Josephson array at offset charge 1/2 on the checkerboard lattice: moment bootstrap

On the infinite checkerboard lattice (a square lattice with both diagonals in every second square), each site has a phase θ and an integer charge n = −i∂/∂θ. A site has 4 square bonds and 2 diagonal bonds. With ν = n − 1/2 and θ_ij = θ_i − θ_j,
H = ½ Σ ν_i² − 0.05 Σ_square cos θ_ij − 0.1 Σ_diagonal cos θ_ij.
Bound the ground-state energy per site, e.

Bounds and proved ranges are rounded outwards (lower ends down, upper ends up). Gaps come from the rounded bounds.

A first lower bound is an uncertainty relation. Let C + iS = 0.05 Σ_square exp i(θ − θ_j) + 0.1 Σ_diagonal exp i(θ − θ_j) around a site, so that C² + S² ≤ 0.16. For A = ν − i(3/4)S, A†A ≥ 0 reads ν² ≥ ¾C − (9/16)S². A site's energy is at least ½ν² − ½C ≥ (9/32)C² − (1/8)C − 0.045, so e ≥ −53/900. Using instead ν² ≥ 1/4 and C ≤ 0.4 gives −0.075.

Trial states give the upper bounds 0.0643 from a mean-field product with ⟨n⟩ = 0.50 and |⟨exp iθ⟩| = 0.60; 0.0621 from a product of clusters of 4 sites.

The bootstrap works with the moments of a large periodic lattice's ground state, which stays a ground state when averaged over the space group, complex conjugation, the global phase and (θ, ν) → (−θ, −ν). Let 1 be a neighbour of site 0 across a square bond and 2 be a neighbour across a diagonal bond, with a prime for another such neighbour, and average over the choices. Products are Weyl-ordered. Then
e = ½⟨ν²⟩ − 0.1⟨cos(θ₀ − θ₁)⟩ − 0.1⟨cos(θ₀ − θ₂)⟩.
Minimizing this under constraints that the ground state obeys gives a lower bound. For any operators O, the matrix ⟨O†O′⟩ is positive (positivity), and ⟨[H, O]⟩ = 0 (stationarity). As no O can lower the energy, the matrix G(O, O′) = ½⟨O†[H, O′] + O′†[H, O]⟩ is positive too (stability). For example,
⟨[H, ν₀ exp i(θ₀ − θ₁)]⟩ = −0.025 − 0.075⟨cos(θ₁ − θ₁′)⟩ − 0.1⟨cos(θ₁ − θ₂)⟩ − ⟨ν₀ν₁ cos(θ₀ − θ₁)⟩ + ⟨ν₀² cos(θ₀ − θ₁)⟩ + 0.025⟨cos(2θ₀ − 2θ₁)⟩ + 0.075⟨cos(2θ₀ − θ₁ − θ₁′)⟩ + 0.1⟨cos(2θ₀ − θ₁ − θ₂)⟩ = 0
⟨[H, ν₀ exp i(θ₀ − θ₂)]⟩ = −0.05 − 0.1⟨cos(θ₁ − θ₂)⟩ − 0.05⟨cos(θ₂ − θ₂′)⟩ − ⟨ν₀ν₂ cos(θ₀ − θ₂)⟩ + ⟨ν₀² cos(θ₀ − θ₂)⟩ + 0.05⟨cos(2θ₀ − 2θ₂)⟩ + 0.1⟨cos(2θ₀ − θ₁ − θ₂)⟩ + 0.05⟨cos(2θ₀ − θ₂ − θ₂′)⟩ = 0
G(ν, ν) = 0.1⟨cos(θ₀ − θ₁)⟩ + 0.1⟨cos(θ₀ − θ₂)⟩
G(exp(iθ), exp(iθ)) = 1/2
G(ν exp(iθ), ν exp(iθ)) = 1/8 + (3/2)⟨ν²⟩ + 0.1⟨cos(θ₀ − θ₁)⟩ + 0.1⟨cos(θ₀ − θ₂)⟩
G(exp(iθ), ν exp(iθ)) = 1/4 + ⟨ν²⟩

The first rung is positivity for the operators 1, ν₀, and ν_j and exp ±iθ_0j for the 6 neighbours j of site 0. Later rungs add stationarity and stability, which grow with the moments in use, and these groups of operators (not counting any that the first rung has):
phases (23 operators): exp iθ within two steps
two-step (62 operators): exp iθ_ik for two-step paths ijk that contain site 0
doubles (12 operators): exp 2iθ_ij on bonds at site 0
kicks (38 operators): exp iθ_i times 1, ν_i, ν_j or exp iθ_ij on the same bonds
currents (24 operators): ν_i exp ±iθ_ij there
integers: ⟨O†N(N − 1)O′⟩ is positive for phase factors O, as N = n₀ or n₀ + n_j is a whole number
Each dual certificate is checked in interval arithmetic. Its residual is controlled by a priori bounds from ⟨ν²⟩ ≤ 0.66, which holds because e is at most the energy of n = 0.

Each row keeps the earlier constraints. Where there was a choice, the first column shows the gap that each candidate would leave, and the best was taken. Gaps to 0.0621 are relative to the best trial state's gain over the state n = 0, which is 1/8 − 0.0621 = 0.0629.
gap if added | added | moments | largest matrix | e ≥ | gap | seconds (other candidates excluded)
– | first rung | 21 | 20 | −0.0319 | 149% | 0.01
phases 149%, two-step 137%, doubles 139%, kicks 121%, currents 121%, integers 85%, stationarity 149%, stability 149% | integers | 157 | 20 | 0.0085 | 85% | 0.03
phases 85%, two-step 76%, doubles 70%, kicks 36%, currents 38%, stationarity 85%, stability 85% | kicks | 185 | 38 | 0.0397 | 36% | 0.05
phases 29%, two-step 35%, doubles 36%, currents 27%, stationarity 33%, stability 35% | currents | 191 | 44 | 0.0450 | 27% | 0.07
phases 21%, two-step 20%, doubles 27%, stationarity 27%, stability 27% | two-step | 1043 | 106 | 0.0498 | 20% | 1
phases 20%, doubles 20%, stationarity 20%, stability 20% | stationarity | 1043 | 106 | 0.0498 | 20% | 1
phases 20%, doubles 20%, stability 19% | stability | 1443 | 106 | 0.0501 | 19% | 5
phases 19%, doubles 19% | doubles | 1573 | 118 | 0.0501 | 19% | 5
– | phases | 1713 | 118 | 0.0501 | 19% | 6
The last rung has 109 stationarity equations. Its gap is 114% without integers, 23% without currents, 20% without two-step, 20% without stability and still 19% without any one of stationarity, kicks, doubles or phases.

Some optimal moments of the first and last rungs follow. They are uncertified, and quantities at an optimum use their unrounded values. Extremizing a moment on the last rung, with the energy held below the best trial state's, proves a range for it. A dash marks a first-rung moment that isn't in e, or a range that wasn't calculated.
moment | first rung | last rung | proved range
⟨ν²⟩ | 0.064 | 0.270 | 0.254 to 0.308
⟨cos(θ₀ − θ₁)⟩ | 0.29 | 0.41 | 0.22 to 0.46
⟨cos(θ₀ − θ₂)⟩ | 0.34 | 0.44 | 0.29 to 0.49
⟨ν₀ν₁⟩ | – | −0.024 | –
⟨cos(2θ₀ − 2θ₁)⟩ | – | 0.010 | –
At the last optimum, G(exp(iθ), ν exp(iθ))² ≤ G(exp(iθ), exp(iθ)) G(ν exp(iθ), ν exp(iθ)) reads 0.520² ≤ 0.500 × 0.614. In all, 0.0501 ≤ e ≤ 0.0621.

With integers, kicks, currents, two-step and stationarity added, at other Josephson couplings:
factor | e ≥ | trial state's e | ⟨ν²⟩
1/4 | 0.1082 | 0.1114 | 0.249 to 0.263
1/2 | 0.0902 | 0.0964 | 0.249 to 0.279
2 | −0.047 | −0.022 | 0.26 to 0.42
4 | −0.275 | −0.232 | 0.36 to 0.63